Delsarte–Yudin bounds for 122 particles on the sphere S³ with the Yukawa repulsion exp(−6r)/r

N = 122 classical particles lie on the unit sphere in ℝ⁴, and r is the chord between two. The energy E sums exp(−6r)/r over all 7381 pairs, and E₀ is its minimum.

Bounds are rounded outwards (lower ones down, upper ones up). Gaps come from the printed bounds, and shares of the gap are rounded so that they add up.

Write exp(−6r)/r as f(t), with t = x·y = 1 − r²/2. The zonal polynomials of S³ are P₁ = t, P₂ = (4t² − 1)/3, P₃ = 2t³ − t, P₄ = (16t⁴ − 12t² + 1)/5, P₅ = (16t⁵ − 16t³ + 3t)/3, P₆ = (64t⁶ − 80t⁴ + 24t² − 1)/7, … By the addition theorem, each structure factor S_k = 1 + (1/61) Σ_pairs P_k(t) is a sum of squares. For h = Σ c_k P_k,
E = 7442 c₀ − 61 h(1) + Σ_pairs (f − h) + 61 Σ_(k≥1) c_k S_k,
so E₀ ≥ 7442 c₀ − 61 h(1) if h ≤ f and c₁, c₂, … ≥ 0.

Where should h touch f? The uniform moments are ⟨t^j⟩ = 0, 1/4, 0, 1/8, 0, 5/64, 0, 7/128, 0, … If S₁ to S_m vanished, a particle's 121 partners would have Σ t^j = 122⟨t^j⟩ − 1 = −1, 59/2, −1, 57/4, −1, 273/32, −1, 363/64, −1, … up to j = m. Rule m, the Gauss or Radau quadrature for these sums, puts w partners at each root t of a polynomial. As f's derivatives are nonnegative, its Hermite interpolant there is an h ≤ f. Each has c_k ≥ 0, and proves E₀ ≥ 61 Σ w f. The last column is the rule's own 1 + Σ w P_(m+1)(t), which no real configuration can make negative. The table skips some m, and its entries are calculated from the unrounded t and w.
m | polynomial | t (w) | f(t) | lower bound | S_(m+1)
1 | 121t + 1 | −0.008 (121) | 0.0001404 | 1.0 | −39
2 | (t + 1)(80t − 19) | −1 (24.03), 0.238 (96.97) | 3.072×10⁻⁶, 0.0004903 | 2.9 | −43
3 | 78t² + 2t − 19 | −0.507 (59.94), 0.481 (61.06) | 1.727×10⁻⁵, 0.002172 | 8.1 | −23
4 | (t + 1)(114t² − 34t − 19) | −1 (8.51), −0.286 (66.9), 0.584 (45.59) | 3.072×10⁻⁶, 4.138×10⁻⁵, 0.004595 | 12.9 | −24
5 | 108t³ + 6t² − 52t − 1 | −0.713 (29.67), −0.019 (59.85), 0.676 (31.48) | 8.124×10⁻⁶, 0.0001334, 0.009963 | 19.6 | −15
7 | 736t⁴ + 80t³ − 522t² − 30t + 41 | −0.815 (16.13), −0.330 (42.54), 0.271 (43.56), 0.764 (18.76) | 5.698×10⁻⁶, 3.454×10⁻⁵, 0.0005925, 0.02367 | 28.76 | −9.9
9 | 1072t⁵ + 240t⁴ − 976t³ − 144t² + 165t + 9 | −0.874 (9.34), −0.528 (28.31), −0.053 (38.73), 0.429 (31.15), 0.802 (13.46) | 4.666×10⁻⁶, 1.595×10⁻⁵, 0.0001140, 0.001534, 0.03630 | 33.02 | −5.1
10 | (t + 1)(4992t⁵ − 400t⁴ − 4160t³ + 240t² + 624t − 15) | −1 (1.16), −0.790 (14.09), −0.425 (29.67), 0.024 (35.68), 0.463 (27.86), 0.808 (12.54) | 3.072×10⁻⁶, 6.197×10⁻⁶, 2.366×10⁻⁵, 0.0001637, 0.001928, 0.03916 | 33.640 | −2.3
11 | 992t⁶ + 672t⁵ − 960t⁴ − 560t³ + 204t² + 84t − 5 | −0.930 (4.04), −0.715 (15.58), −0.369 (28.6), 0.054 (33.74), 0.473 (26.72), 0.809 (12.32) | 3.863×10⁻⁶, 8.063×10⁻⁶, 2.952×10⁻⁵, 0.0001890, 0.002063, 0.03984 | 33.762 | 5.4
At m = 12, the rule has a root outside (−1, 1). Rule 11 has S₁₃ = 8.9, S₁₄ = −4.8, S₁₅ = −3.3, S₁₆ = 2.7, S₁₇ = −0.025.

For an explicit h of degree 5, round the nodes to −0.7, −0.7, 0, 0, 0.7, 0.7 (doubled where h is tangent). Calculated unrounded and shown to 5 decimals, f's divided differences are
order 0: 0.00001, 0.00001, 0.00015, 0.00015, 0.01237, 0.01237
order 1: 0.00003, 0.0002, 0.00069, 0.01747, 0.11647
order 2: 0.00024, 0.00071, 0.02397, 0.14143
order 3: 0.00067, 0.01661, 0.16781
order 4: 0.01139, 0.108
order 5: 0.06901
h = 0.00001 + 0.00003(t + 0.7) + 0.00024(t + 0.7)² + 0.00067(t + 0.7)²t + 0.01139(t + 0.7)²t² + 0.06901(t + 0.7)²t²(t − 0.7)
= 0.00015 + 0.00069t − 0.01691t² − 0.0172t³ + 0.05969t⁴ + 0.06901t⁵
= 0.00338 + 0.01366 P₁ + 0.02089 P₂ + 0.0259 P₃ + 0.01865 P₄ + 0.01294 P₅.
Here f − h = (t + 0.7)²t²(t − 0.7)² f⁽⁶⁾(ξ)/720 ≥ 0, h(1) = 0.0954 and E₀ ≥ 19.

Rule 11 violates S₁₄ ≥ 0. Linear programs go further, with h ≤ f proved in interval arithmetic.
degree | k > 11 held at S_k ≈ 0 | nearest shells t (w) with w ≥ 0.01, uncertified | lower bound | next S_k ≤ −0.002 (k ≤ 32) | seconds
14 | 14 | 0.061 (32.92), 0.475 (26.49), 0.81 (12.29) | 33.776 | S₁₅ = −7.0 | 0.06
15 | 14, 15 | 0.1 (27.42), 0.481 (25.61), 0.81 (12.21) | 33.811 | S₁₆ = −5.0 | 0.07
16 | 14, 15, 16 | 0.18 (17.19), 0.489 (24.08), 0.811 (12.11) | 33.846 | S₁₇ = −3.9 | 0.06
17 | 14, 15, 16, 17 | 0.282 (12.7), 0.502 (21.23), 0.811 (12.01) | 33.879 | S₁₈ = −1.6 | 0.09
32 | 14, 15, 16, 17, 18, 19, 22, 23, 27, 28 | 0.331 (12.54), 0.511 (18.99), 0.811 (11.96) | 33.891 | – | 0.1

The best of 1000 numerical descents has, numerically, 76 kinds of site, with t from −1 to 0.872. Its verified energy gives 33.891 ≤ E₀ ≤ 34.067. Relative to the upper bound, the gap is 97% at degree 1, 91% at 2, 76% at 3, 62% at 4, 42% at 5, 16% at 7, 3.1% at 9, 1.3% at 10, 0.90% at 11, 0.85% at 14, 0.75% at 15, 0.65% at 16, 0.55% at 17 and 0.52% at 32.

Of the remaining gap of 0.176, Σ (f − h) supplies 52.7% (all shares are uncertified, and from unrounded values). Here the trial's pairs are assigned to the relaxed optimum's nearest shell in t, for the first 7 of 11:
r | partners, relaxed | partners, trial | share of gap
0.614 | 12.0 | 12.13 | 50.0%
0.989 | 19.0 | 19.77 | 2.3%
1.157 | 12.5 | 12.56 | 0.1%
1.355 | 6.21 | 2.41 | under 0.1%
1.416 | 24.4 | 27.82 | under 0.1%
1.591 | 9.56 | 11.67 | under 0.1%
1.684 | 9.69 | 2.72 | under 0.1%
The S_k supply 47.3%, with 17.3% from those that the next table leaves out. Forbidding P_k at degree 32 adds the last column to the relative gap. A 0 means zero within the solvers' tolerance.
k | c_k | relaxed S_k | trial S_k | share of gap | loss
1 | 0.0273 | 0 | 0.00012 | 0.1% | 99%
2 | 0.0483 | 0 | 0.00013 | 0.2% | 94%
8 | 0.0239 | 0 | 0.0050 | 4.2% | 14%
9 | 0.0129 | 0 | 0.0076 | 3.4% | 6.4%
10 | 0.00543 | 0 | 0.062 | 11.7% | 1.2%
11 | 0.00141 | 0 | 0.15 | 7.3% | 0.080%
12 | 0 | 8.5 | 8.4 | 0% | 0
13 | 0 | 0.84 | 0.37 | 0% | 0
14 | 0.000505 | 0 | 0.18 | 3.1% | 0.22%

No slack term can exceed the gap, so a ground state has every r ≥ 0.33 (by interval bounds on the last f − h; the trial's least is 0.506) and S₁ ≤ 0.176/(61c₁) ≤ 0.11, or |Σx| ≤ 3.7.